Anisotropic two-mode Rabi model: bounds on ⟨a†a⟩

A doublet (σz = ±1, σ₊ = σ₋† = |↑⟩⟨↓|) couples to untruncated oscillators a and b. In units of a's quantum,
H = a†a + b†b + 2.5σz + 0.2(abσ₊ + a†b†σ₋) + 0.25(a†b†σ₊ + abσ₋).
Enclose ⟨a†a⟩ in the lowest of the states that H connects to |0,1,↓⟩ (no quanta in a, one in b).

Bounds are rounded outwards (lower ones down, upper ones up), and pivots are rounded down. Widths come from the printed numbers.

abσ₊ annihilates |0,1,↓⟩, and a†b†σ₊ and a†b†σ₋ alternately generate |0,1,↓⟩, |1,2,↑⟩, |2,3,↓⟩, |3,4,↑⟩, |4,5,↓⟩, …. In this chain d(n) = ⟨n|H|n⟩ and β(n) = ⟨n−1|H|n⟩², counting sites from 0.
|2j,2j+1,↓⟩: d(2j) = 2j + (2j+1) − 2.5 = 4j − 1.5, β(2j) = 0.04(2j+1)(2j).
|2j+1,2j+2,↑⟩: d(2j+1) = (2j+1) + (2j+2) + 2.5 = 4j + 5.5, β(2j+1) = 0.0625(2j+2)(2j+1).
Thus d = −1.5, 5.5, 2.5, 9.5, 6.5, 13.5, 10.5, 17.5, … and β = 0, 0.125, 0.24, 0.75, 0.8, 1.875, 1.68, 3.5, ….

The lowest state is a trial state for H + εa†a, whose lowest level therefore obeys E(ε) ≤ E(0) + ε⟨a†a⟩. So E(0) is needed from above, and E(±ε) from below. The state ψ = (20, −1) has Σψ² = 401 and Σdψ² = −600 + 5.5 = −594.5, and the links subtract 2(20√0.125) ≥ 14.142, so ⟨H⟩ ≤ (−594.5 − 14.142)/401 ≤ −1.5178. Its own value of a†a, (1)/401 ≈ 0.00249, is no bound.

For ε = 0.05, d(2j) = 4.1j − 1.5 and d(2j+1) = 4.1j + 5.55. For any weight q > 0, a link can lower the energy by at most qψ(n)² + (β/q)ψ(n−1)², by a completed square. So H ≥ diag R, with R(n) = d(n) − q(n) − β(n+1)/q(n+1) and q(0) = 0. The weights q(2j) = 1.25(2j+1) and q(2j+1) = 1.25(2j+2) give, for n ≥ 1,
R(2j) = 4.1j − 1.5 − 1.25(2j+1) − 0.05(2j+1) = 1.5j − 2.8,
R(2j+1) = 4.1j + 5.55 − 1.25(2j+2) − 0.032(2j+2) = 1.536j + 2.986.
Beyond site 3, R(n) ≥ R(4) = 0.2 ≥ x = −1.518, so there the pivots of H − x, eliminated inwards by p(n) = d(n) − x − β(n+1)/p(n+1), are at least q(n). From q(4) = 6.25, rounding down:
p(3): 11.168 − 0.8/6.25 → 11.04
p(2): 4.118 − 0.75/11.04 → 4.05
p(1): 7.068 − 0.24/4.05 → 7.0087
p(0): 0.018 − 0.125/7.0087 → 0.0001
All are positive, so E(0.05) ≥ −1.518.

For ε = −0.05, d(2j) = 3.9j − 1.5 and d(2j+1) = 3.9j + 5.45. The same q gives R(2j) = 1.3j − 2.8 and R(2j+1) = 1.336j + 2.886. Beyond site 3, R(n) ≥ R(4) = −0.2 ≥ x = −1.5183, and from q(4) = 6.25:
p(3): 10.8683 − 0.8/6.25 → 10.7403
p(2): 3.9183 − 0.75/10.7403 → 3.8484
p(1): 6.9683 − 0.24/3.8484 → 6.9059
p(0): 0.0183 − 0.125/6.9059 → 0.0001
So E(−0.05) ≥ −1.5183.

Hence ⟨a†a⟩ ≥ (−1.518 + 1.5178)/0.05 = −0.004 (which is trivial) and ⟨a†a⟩ ≤ (−1.5178 + 1.5183)/0.05 = 0.01. With more digits in the energies, and ⟨a†a⟩ ≈ 0.00266 as the scale:
last site kept | ε | lower | upper | width/⟨a†a⟩
1 | ±0.1 | 0.00 | 0.83 | 312
1 | ±0.01 | −0.014 | 0.019 | 12
1 | ±0.001 | −0.17 | 0.17 | 128
3 | ±0.1 | 0.002613 | 0.002701 | 0.033
3 | ±0.01 | 0.002648 | 0.002664 | 0.0060
3 | ±0.001 | 0.002623 | 0.002689 | 0.025
5 | ±0.1 | 0.002613 | 0.002700 | 0.033
5 | ±0.01 | 0.0026514 | 0.0026602 | 0.0033
5 | ±0.001 | 0.0026553 | 0.0026563 | 3.8e-4

The curvature −E″(0) ≈ 8.7e-4 adds about 8.7e-4|ε| to the width at small ε, while errors in the energies are divided by |ε|. From the row with last site 5 and ε = ±0.001, 0.0026553 ≤ ⟨a†a⟩ ≤ 0.0026563.